Bound states of a waveguide dead end with one lead

· · · · ↑ · ·
· · · A B · ·
· · C D E F G
· H I J K L ·
M N O P · · ·
Q · R · · · ·

A to R are unit squares. The arrow continues its row or column to infinity. With hard walls, bound the eigenvalues λₙ of −∇² below the continuum.

Bounds are rounded outwards (lower ones down, upper ones up). Gaps and binding energies come from the printed numbers.

The lead is 1 wide, so the continuum's edge is π² = 9.869604. Hersch's method gives each shared border its own number p, and adds p∫ψ² over that border to the energy on one side and −p∫ψ² on the other, which changes nothing in total. Each piece then separates into intervals with these Robin coefficients at their ends (∞ at walls), and λ₁ is at least the lowest piece's level. The table gives each interval's two coefficients and its ground state, with rounded constants and coordinates measured within the piece, and adds up the exact levels, each rounded down.

piece | x ends: ground state | y ends: ground state | level ≥
A | (∞, −0.1): sin(1.50x) | (−1.2, ∞): sinh(0.790(1−y)) | 2.26 − 0.63 = 1.63
B | (0.1, ∞): sin(1.63(1−x)) | (−1.1, 2.87): sinh(0.944(1−y) + 0.34) | 2.66 − 0.90 = 1.76
C | (∞, −0.7): sin(0.921x) | (−0.7, ∞): sin(0.921(1−y)) | 0.84 + 0.84 = 1.68
D | (0.7, 0.2): cos(0.889x − 0.67) | (0, 1.2): cos(0.918y) | 0.78 + 0.84 = 1.62
E | (−0.2, 1.4): sin(0.805(1−x) + 0.52) | (0.2, 1.1): cos(1.02y − 0.19) | 0.64 + 1.03 = 1.67
F | (−1.4, 2.8): sinh(1.33(1−x) + 0.52) | (0.6, ∞): sin(1.88(1−y)) | −1.78 + 3.53 = 1.75
G | (−2.8, ∞): sinh(2.78(1−x)) | (∞, ∞): sin(πy) | −7.72 + 9.86 = 2.14
H | (∞, −1.3): sinh(0.978x) | (0.1, ∞): sin(1.63(1−y)) | −0.96 + 2.66 = 1.70
I | (1.3, −0.2): sin(0.780x + 0.54) | (0.4, 0.7): cos(0.995y − 0.38) | 0.60 + 0.99 = 1.59
J | (0.2, 0.7): cos(0.889x − 0.22) | (1.1, 0): cos(0.890(1−y)) | 0.78 + 0.79 = 1.57
K | (−0.7, 0.8): sinh(0.668(1−x) + 1.2) | (∞, −0.2): sin(1.43y) | −0.45 + 2.05 = 1.60
L | (−0.8, ∞): sin(0.759(1−x)) | (∞, −0.6): sin(1.05y) | 0.57 + 1.10 = 1.67
M | (∞, −2.1): sinh(2.03x) | (2.8, ∞): sin(2.43(1−y)) | −4.12 + 5.89 = 1.77
N | (2.1, −0.9): sinh(0.705x + 0.35) | (∞, −0.1): sin(1.50y) | −0.50 + 2.26 = 1.76
O | (0.9, 0.2): cos(0.959x − 0.75) | (2.8, −0.4): sin(0.834y + 0.29) | 0.91 + 0.69 = 1.60
P | (−0.2, ∞): sin(1.43(1−x)) | (∞, −1.1): sinh(0.553y) | 2.05 − 0.31 = 1.74
Q | (∞, ∞): sin(πx) | (∞, −2.8): sinh(2.78y) | 9.86 − 7.72 = 2.14
R | (∞, ∞): sin(πx) | (∞, −2.8): sinh(2.78y) | 9.86 − 7.72 = 2.14

The lead at B, with p = −2.87, has π² − 2.87² ≥ 1.63. So λ₁ ≥ 1.57.

Cutting off a lead 1.5 widths down with a Robin wall of coefficient κ leaves a tail that costs at least its threshold minus κ². So λₙ is at least the smaller of that and the cut region's n-th level, which finite elements bound by Lehmann–Goerisch. The same functions, with tails that decay at the rate κ, give upper bounds. Binding is the edge minus the upper bound.

n | κ | lower | upper | binding/edge | gap/binding
1 | 2.83 | 1.85521 | 1.85523 | 81.2% | 0.00025%
2 | 2.621 | 2.99587 | 2.99589 | 69.6% | 0.00029%
3 | 2.251 | 4.79920 | 4.79930 | 51.4% | 0.0020%
4 | 2.129 | 5.33439 | 5.33445 | 46.0% | 0.0013%
5 | 1.771 | 6.72929 | 6.72947 | 31.8% | 0.0057%
6 | 1.548 | 7.47101 | 7.47111 | 24.3% | 0.0042%
7 | 0.9184 | 9.02562 | 9.02585 | 8.55% | 0.027%
8 | 0.7476 | 9.31008 | 9.31042 | 5.67% | 0.061%

Neumann cuts at the arrows' tails leave level 9 at or above 10.25, so exactly eight levels lie below the edge. The maps give the trial probabilities in percent (uncertified), with the sign of ψ, or ± where both signs matter.

n = 1, with under 1% in the lead:
 ·  ·  ·  2  2  ·  ·
 ·  ·  5 19 14  2 <1
 ·  2 14 21  8  1  ·
<1  1  6  3  ·  ·  ·
<1  · <1  ·  ·  ·  ·

n = 2, with under 1% in the lead:
  ·   ·   ·  −3  −4   ·   ·
  ·   ·  +1  −6 −17  −4  <1
  ·  +5 +18  ±4  −7  −3   ·
 <1  +6 +18  +4   ·   ·   ·
 <1   ·  <1   ·   ·   ·   ·

n = 3, with under 1% in the lead (rounding makes the sum 99%):
  ·   ·   ·  −2  <1   ·   ·
  ·   ·  −6 −14 +10 +15  +1
  ·  +4  ±4  −6 +10 +12   ·
 <1  +7  +8  <1   ·   ·   ·
 <1   ·  <1   ·   ·   ·   ·

n = 4, with 1% in the lead:
  ·   ·   · +15 +19   ·   ·
  ·   ·  <1  ±8  ±8  −1  <1
  ·  +5  ±3 −14  −7  −3   ·
 +1  +8  +5  −2   ·   ·   ·
 <1   ·  <1   ·   ·   ·   ·

n = 5, with under 1% in the lead:
  ·   ·   ·  +2  +5   ·   ·
  ·   · −12  −5  ±1  −1  <1
  ·  −9 ±11  ±9  ±1  −1   ·
 −1  −6 +15 +20   ·   ·   ·
 <1   ·  +1   ·   ·   ·   ·

n = 6, with 1% in the lead:
  ·   ·   ·  +2  +5   ·   ·
  ·   ·  +6  ±6  ±6 +14  +1
  ·  −3 +11 ±10 −10  +6   ·
 −4 −13  ±2  <1   ·   ·   ·
 <1   ·  <1   ·   ·   ·   ·

n = 7, with 5% in the lead:
  ·   ·   ·  ±2 −12   ·   ·
  ·   ·  +4 +18  ±1  +3  +1
  ·  −6  −9  −6  −3  +1   ·
 <1  ±1 +20  ±2   ·   ·   ·
 <1   ·  +6   ·   ·   ·   ·

n = 8, with 2% in the lead (rounding makes the sum 101%):
  ·   ·   ·  +2  +2   ·   ·
  ·   ·  <1  ±1  −6  +6  +2
  ·  ±2  −6  +6  −2  +3   ·
+32 +14  −3  +3   ·   ·   ·
 +9   ·  <1   ·   ·   ·   ·